A particle in a polyiamond of 33 triangles

▲A ▼B ▲C ▼D ▲E ▼F ▲G ·· ··
▼H ▲I ▼J ▲K ▼L ▲M ▼N ▲O ▼P
▲Q ▼R ▲S ▼T ▲U ▼V ▲W ▼X ··
·· ▲Y ▼Z ▲a ▼b ▲c ▼d ▲e ··
·· ·· ·· ▼f ·· ·· ·· ▼g ··

These equilateral triangles of side 1 are joined along their common edges. Bound the lowest eigenvalue λ₁ of the continuum −∇² with hard walls. Where is the particle?

Bounds are rounded outwards (lower ones down, upper ones up), and the tabulated levels μ are rounded down. Gaps come from the printed bounds.

The area is 33√3/4, so Faber–Krahn gives λ₁ ≥ 1.271. Along the three lattice directions, chord lengths ℓ are at most (5, 5, 4) in L and M; (5, 4, 4) in E, K and V; (4, 4, 4) in S, T, U, Z, a and b. Each chord costs at least π²/ℓ², |∇ψ|² is 2/3 of the three squared derivatives' sum, and no triangle, listed or not, has a smaller Σ1/ℓ² than the first, so λ₁ ≥ (2π²/3)(1/25 + 1/25 + 1/16) ≥ 0.9376.

Crouzeix–Raviart functions are linear on each triangle and match only at edge midpoints. Their lowest level μ obeys μu = 16u − 4s, where s sums u over the other edges of an edge's two triangles. By Collatz–Wielandt, the largest s/u for any positive u on the 40 inner edges bounds μ from below:

edge | u | s | s/u ≤
AB | 12 | 13 + 28 = 41 | 3.417
AH | 13 | 12 + 35 = 47 | 3.616
BC | 28 | 12 + 33 + 56 = 101 | 3.608
CD | 33 | 28 + 56 + 37 = 121 | 3.667
CJ | 56 | 28 + 33 + 62 + 83 = 206 | 3.679
DE | 37 | 33 + 34 + 67 = 134 | 3.622
EF | 34 | 37 + 67 + 19 = 123 | 3.618
EL | 67 | 37 + 34 + 90 + 84 = 245 | 3.657
FG | 19 | 34 + 34 = 68 | 3.579
GN | 34 | 19 + 66 + 40 = 125 | 3.677
HI | 35 | 13 + 62 + 53 = 128 | 3.658
IJ | 62 | 56 + 35 + 53 + 83 = 227 | 3.662
IR | 53 | 35 + 62 + 32 + 64 = 193 | 3.642
JK | 83 | 56 + 62 + 90 + 97 = 305 | 3.675
KL | 90 | 67 + 83 + 97 + 84 = 331 | 3.678
KT | 97 | 83 + 90 + 87 + 96 = 356 | 3.671
LM | 84 | 67 + 90 + 66 + 84 = 307 | 3.655
MN | 66 | 34 + 84 + 84 + 40 = 242 | 3.667
MV | 84 | 84 + 66 + 89 + 70 = 309 | 3.679
NO | 40 | 34 + 66 + 19 + 27 = 146 | 3.650
OP | 19 | 40 + 27 = 67 | 3.527
OX | 27 | 40 + 19 + 39 = 98 | 3.630
QR | 32 | 53 + 64 = 117 | 3.657
RS | 64 | 53 + 32 + 87 + 63 = 235 | 3.672
ST | 87 | 97 + 64 + 63 + 96 = 320 | 3.679
SZ | 63 | 64 + 87 + 31 + 48 = 230 | 3.651
TU | 96 | 97 + 87 + 89 + 77 = 350 | 3.646
UV | 89 | 84 + 96 + 77 + 70 = 327 | 3.675
Ub | 77 | 96 + 89 + 54 + 44 = 283 | 3.676
VW | 70 | 84 + 89 + 39 + 44 = 256 | 3.658
WX | 39 | 27 + 70 + 44 = 141 | 3.616
Wd | 44 | 70 + 39 + 30 + 22 = 161 | 3.660
YZ | 31 | 63 + 48 = 111 | 3.581
Za | 48 | 63 + 31 + 54 + 28 = 176 | 3.667
ab | 54 | 77 + 48 + 28 + 44 = 197 | 3.649
af | 28 | 48 + 54 = 102 | 3.643
bc | 44 | 77 + 54 + 30 = 161 | 3.660
cd | 30 | 44 + 44 + 22 = 110 | 3.667
de | 22 | 44 + 30 + 6 = 80 | 3.637
eg | 6 | 22 | 3.667

So μ ≥ 16 − 4×103/28 = 9/7, from CJ and MV. Liu's bound 1/λ₁ ≤ 1/μ + (0.1893h)² allows for what such functions miss on triangles of side h. With h = 1 it gives λ₁ ≥ 1.229. From above, take a continuous piecewise linear ψ with these values on the lattice with h = 1/2, where dots lie on the wall:

     ·   ·   ·   ·   ·   ·   ·
   ·   3   5   7   8   7   5   ·
 ·   3   7  11  14  14  12   7   ·   ·   ·
   ·   6  12  17  19  18  13   7   2   ·
     ·   8  15  19  20  17  12   5   ·
   ·   3   9  15  18  18  13   7   ·
 ·   ·   ·   9  13  14  12   7   ·
       ·   3   6   8   7   5   2   ·
     ·   ·   ·   3   ·   ·   ·   0   ·
               ·   ·           ·   ·
                 ·               ·

With Σψ² = 5885 and Σψψ′ = 15947 over neighbouring pairs, λ₁ ≤ 32(17655 − 15947)/(17655 + 15947) ≤ 1.627. On finer meshes, the same two methods give:

h | edges | μ | lower | upper | gap/upper | time
1/2 | 179 | 1.46707 | 1.448 | 1.616 | 10% | 20 ms
1/4 | 754 | 1.5065 | 1.501 | 1.558 | 3.7% | 30 ms
1/8 | 3092 | 1.5206 | 1.519 | 1.539 | 1.3% | 70 ms
1/16 | 12520 | 1.52579 | 1.5254 | 1.5327 | 0.48% | 1.1 s (also bounding λ₂ to λ₅)

Given λ₂ ≥ 3.54 from the last mesh, Lehmann–Goerisch with 2949 quartic functions narrows this to 1.529009 ≤ λ₁ ≤ 1.529034.

From the largest down, the probabilities in the best trial state, and in brackets those of the Crouzeix–Raviart eigenvector at h = 1 (both uncertified), are K 10.9% (9.9%), T 10.6% (10.6%), U 9.4% (9.2%), L 9.3% (7.8%), V 8.7% (8.0%), M 8.5% (7.4%), J 6.0% (5.6%), S 4.9% (6.2%), b 3.7% (4.3%), E 3.3% (2.7%), W 3.2% (3.3%), N 3.0% (2.8%) and the other 21 together 18.5% (22.2%).